Closed-form bounds for a C₂₁H₁₅ radical with four hexagons in the Hubbard model

The molecule is C₂₁H₁₅, with the SMILES [CH2]c1cccc2c1ccc1c3ccccc3cc(C=C)c21. Its 21 carbons, numbered in that order, have one π orbital each, and the 24 bonds are 1–2–…–20, 2–7, 6–21, 10–21, 11–16 and 18–21. The Hamiltonian is H = −t Σ hᵢⱼ + U Σ nᵢ↑nᵢ↓, where hᵢⱼ = Σσ (c†ᵢσ cⱼσ + h.c.) hops along a bond. Here t = 1 and U = 2, so energies are in units of t.

We bracket E₀, the lowest energy of this finite lattice model with 21 π electrons, from the bond graph and its spectrum. Working figures are rounded, while bounds come from interval arithmetic.

Bounds are rounded outwards (lower ones down, upper ones up), and working figures to the nearest. Gaps and percentages come from the printed bounds.

The graph is bipartite, with the 11 atoms 1, 3, 5, 7, 9, 11, 13, 15, 17, 19 and 21 on one sublattice and 10 on the other, so by Lieb's theorem the ground state has spin 1/2. Its adjacency matrix A has one zero eigenvalue, and the others are ±x, where y = x² solves y¹⁰ − 24y⁹ + 241y⁸ − … + 143 = 0. So x = 2.5416, 2.2129, 1.8494, 1.6608, 1.3835, 1.2502, 1.1648, 0.9048, 0.7420 and 0.5118. Dropping the repulsion gives E₀ ≥ −2Σx ≥ −28.444.

Langer and Mattis's bound splits H − 10.5 by spin, into two copies of Tσ + 0.5Σsᵢ(nᵢσ − ½), where Tσ is one spin's hopping and sᵢ = 2nᵢ,−σ − 1 = ±1 is conserved. With s the diagonal matrix of those signs, each is at least −½tr√(A² + 0.25 − 0.5(As + sA)). Changing sign on one sublattice reverses only the last term, so by concavity it can be dropped:
E₀ ≥ 10.5 − tr√(A² + 0.25) ≈ 10.5 − 2(2.5903 + 2.2687 + 1.9158 + 1.7344 + 1.4711 + 1.3465 + 1.2676 + 1.0338 + 0.8947 + 0.7155) − 0.5 = −20.4768, and the certified bound is E₀ ≥ −20.477.

Counting closed walks avoids the eigenvalues. From tr A² = 48, Jensen's inequality gives E₀ ≥ 10.5 − 21√(16/7 + 0.25) ≥ −22.941. The graph has 24 bonds, 35 two-bond paths, 52 three-bond paths, eight three-armed stars and four 6-cycles, so tr A⁴ = 2×24 + 4×35 = 188 and tr A⁶ = 2×24 + 12×35 + 6×52 + 12×8 + 12×4 = 924. The Gauss rule with these moments of y = x² has nodes at the roots of 411y² − 2595y + 2252, 1.0387 and 5.2752, with weights 14.8186 and 6.1814. It can only overestimate √(y + 0.25), whose fourth derivative is negative, so E₀ ≥ −20.853, which recovers 85% of the 2.464 that Jensen lost.

For upper bounds, let the two spins fill the negative levels of −A with opposite staggered potentials ±Δ. At Δ = 0.2, with ω = √(x² + Δ²), each eigenvalue ±x contributes −x²/ω to the hopping energy and Δ/ω to the total staggered moment.

x | eigenvalues | ω | x²/ω | Δ/ω
2.5416 | 2 | 2.5495 | 2.5337 | 0.0784
2.2129 | 2 | 2.2219 | 2.2039 | 0.0900
1.8494 | 2 | 1.8602 | 1.8387 | 0.1075
1.6608 | 2 | 1.6728 | 1.6489 | 0.1196
1.3835 | 2 | 1.3979 | 1.3692 | 0.1431
1.2502 | 2 | 1.2661 | 1.2345 | 0.1580
1.1648 | 2 | 1.1818 | 1.1480 | 0.1692
0.9048 | 2 | 0.9266 | 0.8835 | 0.2158
0.7420 | 2 | 0.7685 | 0.7164 | 0.2602
0.5118 | 2 | 0.5495 | 0.4767 | 0.3640
0.0000 | 1 | 0.2000 | 0.0000 | 1.0000

The hopping energy is −28.1070, and the moment per atom is m = 0.21008. Each atom's double occupancy is (1 − mᵢ²)/4, and uneven moments only lower the total, so this spin-density wave's repulsion is at most 10.5(1 − m²) ≈ 10.0366, and E₀ ≤ −18.070. A self-consistent unrestricted determinant reaches −18.190, with |n↑ − n↓| = 0.71 (1), 0.33 (20), 0.32 (3), 0.30 (5), 0.23 (17, 19), 0.22 (2), 0.20 (4), 0.18 (9), 0.17 (7, 8), 0.14 (18), 0.13 (6, 21), 0.12 (15), 0.11 (10), 0.10 (12, 13), 0.09 (11, 14) and 0.08 (16) on the atoms in brackets.

A product of singlets puts the six-electron ground state on the hexagons {2, 3, 4, 5, 6, 7} and {10, 11, 16, 17, 18, 21} (at most −5.4094 each) and the two-electron one on 8–9, 12–13, 14–15 and 19–20 (1 − √5 = −1.2361 each), and leaves one electron on atom 1. The other eight bonds average to zero, so E₀ ≤ −15.763.

With the unrestricted determinant, −20.477 ≤ E₀ ≤ −18.190, a gap of 13% of that state's binding energy from separate atoms. Redoing the closed-form constructions at other U gives:

U | E₀ ≥ | ≤ spin-density wave | ≤ product of singlets | gap to the best of these
0.5 | −26.080 | −25.824 | −21.612 | 0.99%
1 | −23.981 | −23.213 | −19.448 | 3.3%
4 | −15.522 | −10.980 | −10.651 | 41%
8 | −10.077 | −5.854 | −5.984 | 68%
16 | −5.680 | −2.981 | −3.105 | 83%